Li²⁺ in a spherical cavity with a screening cloud: local-energy bounds

In atomic units, H = −½∇² − 3/r + 3 − (4/9)r² acts in the 3D continuum region r < 1.5, with ψ = 0 at r = 1.5. The terms after the first two are the potential of a uniform cloud of charge −3 that fills the ball. Bound E, the lowest level with ℓ = 0, from both sides. Levels are counted within that sector.

Bounds, including intermediate ones, are rounded outwards (lower ones down, upper ones up). Gaps and shortfalls come from the printed numbers.

The terms 3 − (4/9)r² are at least 2. Removing the wall at r = 1.5 lowers every level, to the Coulomb level n = 1, so E ≥ −3²/(2·1²) + 2 = −2.500. The tangent 3/r ≤ (1/8)/r² + 18 turns the empty cavity's Bessel order 1/2 into 0. That function's first positive zero exceeds 2.404, so E ≥ 2.404²/4.5 − 18 + 2 ≥ −14.72.

Put r = 1.5x and write the radial function as f(x). On 0 < x < 1,
  Hf = [−2x f″ − 4f′ − (18 − 27x + 9x³)f]/(9x).
The boundary condition is f(1) = 0. If f > 0 inside, E lies between the extremes of the local energy e = Hf/f (Barta). For e to stay finite, f needs f′(0) = −(9/2)f(0) (the cusp) and f″(1) = −2f′(1).

For f = a₀ + a₁x + a₂x² + a₃x³ that means 9a₀ + 2a₁ = 0, a₀ + a₁ + a₂ + a₃ = 0 and a₁ + 3a₂ + 6a₃ = 0, so f = 2 − 9x + 11x² − 4x³ = (1 − x)(2 − 7x + 4x²). It has a zero between 0 and 1/2, since f(1/2) = −1/4, and gives no bound.

Degree 5 allows:
  f = (1 − x)(12 − 42x + 65x² − 47x³ + 13x⁴) = 12 − 54x + 107x² − 112x³ + 60x⁴ − 13x⁵,
  f′ = −54 + 214x − 336x² + 240x³ − 65x⁴,
  f″ = 214 − 672x + 720x² − 260x³,
  9x·Hf = 12x − 696x² + 2397x³ − 2838x⁴ + 891x⁵ + 657x⁶ − 540x⁷ + 117x⁸,
  e = (4 − 228x + 571x² − 375x³ − 78x⁴ + 141x⁵ − 39x⁶)/(36 − 126x + 195x² − 141x³ + 39x⁴).
Expand both polynomials in x^j(1 − x)^(6 − j):
j | numerator | denominator | ratio
0 | 4 | 36 | 0.11
1 | −204 | 90 | −2.27
2 | −509 | 105 | −4.85
3 | −291 | 99 | −2.94
4 | 3 | 66 | 0.05
5 | 28 | 21 | 1.33
6 | −4 | 3 | −1.33
The denominators are positive, so f has no other zero and e is a weighted mean of the ratios. Rows 2 and 5, rounded outwards, prove −4.85 ≤ E ≤ 1.34. Subdivision sharpens that to −2.40 ≤ E ≤ 0.12, with e least near x = 0.45.

Degree 7 does better:
  f = (1 − x)(12 − 42x + 78x² − 92x³ + 70x⁴ − 31x⁵ + 6x⁶) = 12 − 54x + 120x² − 170x³ + 162x⁴ − 101x⁵ + 37x⁶ − 6x⁷,
  f′ = −54 + 240x − 510x² + 648x³ − 505x⁴ + 222x⁵ − 42x⁶,
  f″ = 240 − 1020x + 1944x² − 2020x³ + 1110x⁴ − 252x⁵,
  9x·Hf = −144x + 462x² − 288x³ − 960x⁴ + 2004x⁵ − 1191x⁶ − 351x⁷ + 747x⁸ − 333x⁹ + 54x¹⁰,
  e = (−48 + 106x + 10x² − 310x³ + 358x⁴ − 39x⁵ − 156x⁶ + 93x⁷ − 18x⁸)/(36 − 126x + 234x² − 276x³ + 210x⁴ − 93x⁵ + 18x⁶).
Expand both polynomials in x^j(1 − x)^(8 − j):
j | numerator | denominator | ratio
0 | −48 | 36 | −1.333
1 | −278 | 162 | −1.716
2 | −592 | 360 | −1.644
3 | −712 | 498 | −1.430
4 | −692 | 450 | −1.538
5 | −485 | 273 | −1.777
6 | −193 | 111 | −1.739
7 | −36 | 27 | −1.333
8 | −4 | 3 | −1.333
Rows 5 and 0 prove −1.777 ≤ E ≤ −1.333. Subdivision sharpens that to −1.612 ≤ E ≤ −1.333, with e least near x = 0.67.

The next level in the sector is Δ ≈ 6.47 higher. Polynomials fitted to flatten e about a numerical solution's energy, checked exactly, give:
degree | lower | upper | gap/Δ | seconds
5 | −2.6 | 0.0 | 0.40 | 0.007
7 | −1.596 | −1.505 | 0.014 | 0.01
9 | −1.5571 | −1.5553 | 2.8e-4 | 0.02
11 | −1.5562057 | −1.5561980 | 1.2e-6 | 0.02
14 | −1.556201831 | −1.556201812 | 2.9e-9 | 0.03

At E ≈ −1.556 the eigenfunction's series begins 1 − 4.5x + 10.2x² − 15.3x³ + 17.1x⁴ − 14.9x⁵, and f/12 begins 1 − 4.5x + 10x² − 14.2x³ + 13.5x⁴ − 8.42x⁵. The printed f of degree 7 has ⟨r⟩ ≈ 0.4743, against 0.4761 for the eigenfunction (both uncertified). Its bounds are 0.043 Δ apart, while its mean energy is only 1.9e-5 Δ above E (from unrounded values). The comparison bounds fall short of the best upper bound by 0.15 Δ (free atom) and 2.0 Δ (inverse-square tangent).

The sector's lowest level of H + g/r is concave in g, with slope ⟨1/r⟩. Local-energy bounds put it above −1.2543 at g = 0.1, above −1.8667 at g = −0.1 and below −1.5562 at g = 0. The two chords give 3.019 ≤ ⟨1/r⟩ ≤ 3.105.